Young-diagram inequalities for the SU(3) distorted diamond chain

For each n ∈ ℤ, the sites aₙ, bₙ and cₙ have three states (colours), P swaps two sites, and

H = Σₙ [2 [P(aₙ, bₙ) + P(cₙ, aₙ₊₁)] + 4 P(bₙ, cₙ) + P(aₙ, cₙ) + P(bₙ, aₙ₊₁)].

Bound the ground-state energy per cell, e, in exact rationals.

Bounds and percentage ranges are rounded outwards (lower ends down, upper ends up), but values after ≈ are rounded to the nearest. The gap and percentages come from the printed bounds.

Averaged over n, let x = ⟨P(aₙ, bₙ) + P(cₙ, aₙ₊₁)⟩/2, y = ⟨P(bₙ, cₙ)⟩ and z = ⟨P(aₙ, cₙ) + P(bₙ, aₙ₊₁)⟩/2, so that e = 4x + 4y + 2z. A block here is two groups of sites, with one coupling inside each and one between them. The sum P(A) of all swaps in a group equals Σ(column − row) over the boxes of its Young diagram, which has at most three rows and is written by row lengths. The swaps across are P(A; B) = P(A ∪ B) − P(A) − P(B), and α⊗β → γ gives the diagrams of A, B and A ∪ B. A block's lowest level, averaged over its images under the lattice's symmetries, is a linear inequality on the means, and a linear program combines these.

Single bonds give x ≥ −1, y ≥ −1 and z ≥ −1, so e ≥ −4 − 4 − 2 = −10. Such blocks of three gain nothing in x, y and z alone.

Blocks of up to four sites:
- 2P(a₁, c₁; b₁) − P(a₁, c₁) is least for [11]⊗[1] → [111], at 2(−3 + 1) − (−1) = −3, tied with [2]⊗[1] → [21], so 2x + 2y − z ≥ −3.
- P(a₁, a₂; b₁, c₁) is least for [11]⊗[2] → [211], at −2 + 1 − 1 = −2, tied with [2]⊗[11] → [211] and [2]⊗[2] → [22], so x + z ≥ −1 (the last optimum had −2).
Then e = (2/3)(2x + 2y − z) + (8/3)(x + z) + (8/3)y ≥ −2 − 8/3 − 8/3 = −22/3 ≈ −7.3333. An optimal point is x = −2/3, y = −1, z = −1/3. Such blocks of five or six gain nothing in x, y and z alone.

All two-group blocks of up to six among seven consecutive sites (ordered a₁, b₁, c₁, a₂, …), with 12 unknowns, stay at −22/3.

From above, take products of antisymmetrized blocks. A swap is −1 inside one, and between blocks its mean is the chance of equal colours. Periods of 1, 2, 3 and 4 cells were searched.
- Single sites, repeated every cell: give colour 1 to a₁, colour 2 to b₁ and colour 3 to c₁. Then x = 0, y = 0 and z = 0, so e ≤ 0.
- Pairs, repeated every cell: antisymmetrize b₁c₁ in colours {1, 2}; give colour 3 to a₁. Then x = 0, y = −1 and z = 0, so e ≤ −4.
- Up to three sites, repeated every cell: antisymmetrize a₁b₁c₁ in a singlet. Then x = (−1 + 1/3)/2 = −1/3, y = −1 and z = (−1 + 1/3)/2 = −1/3, so e ≤ −6.

Numerically, weighted clusters of 9 sites certify e ≥ −6.716 (1 s for the best cluster tried), and a matrix-product state of bond dimension 32 certifies e ≤ −6.470 (3 s). The gap between the rational bounds −22/3 and −6 is 1.33, about 14% of the best upper bound's depth below the infinite-temperature energy of 10/3. By the numerical bounds, the rational lower bound's own error is 46 to 65% of that gap.

The matrix-product state has x = −0.4751, y = −0.9855 and z = −0.3139 (uncertified). Its excess over −22/3, which includes its own error, is the sum of each inequality's slack times its multiplier:

inequality | slack | multiplier | product
2x + 2y − z ≥ −3 | 0.3927 | 2/3 | 0.2618
x + z ≥ −1 | 0.2110 | 8/3 | 0.5627
y ≥ −1 | 0.0145 | 8/3 | 0.0387

These products, from the rounded means, add up to 0.8632.

With coupling J on the z bonds, e = 4x + 4y + 2Jz. Other blocks then matter too:
- 2P(a₁, b₁; c₁) − P(a₁, b₁) is least for [11]⊗[1] → [111], at 2(−3 + 1) − (−1) = −3, tied with [2]⊗[1] → [21], so −x + 2y + 2z ≥ −3.

J | optimal x, y, z | e ≥
0 to 2 | −2/3, −1, −1/3 | −20/3 − (2/3)J
2 to 5 | −1/3, −1, −2/3 | −16/3 − (4/3)J
5 to 16 | 0, −1/2, −1 | −2 − 2J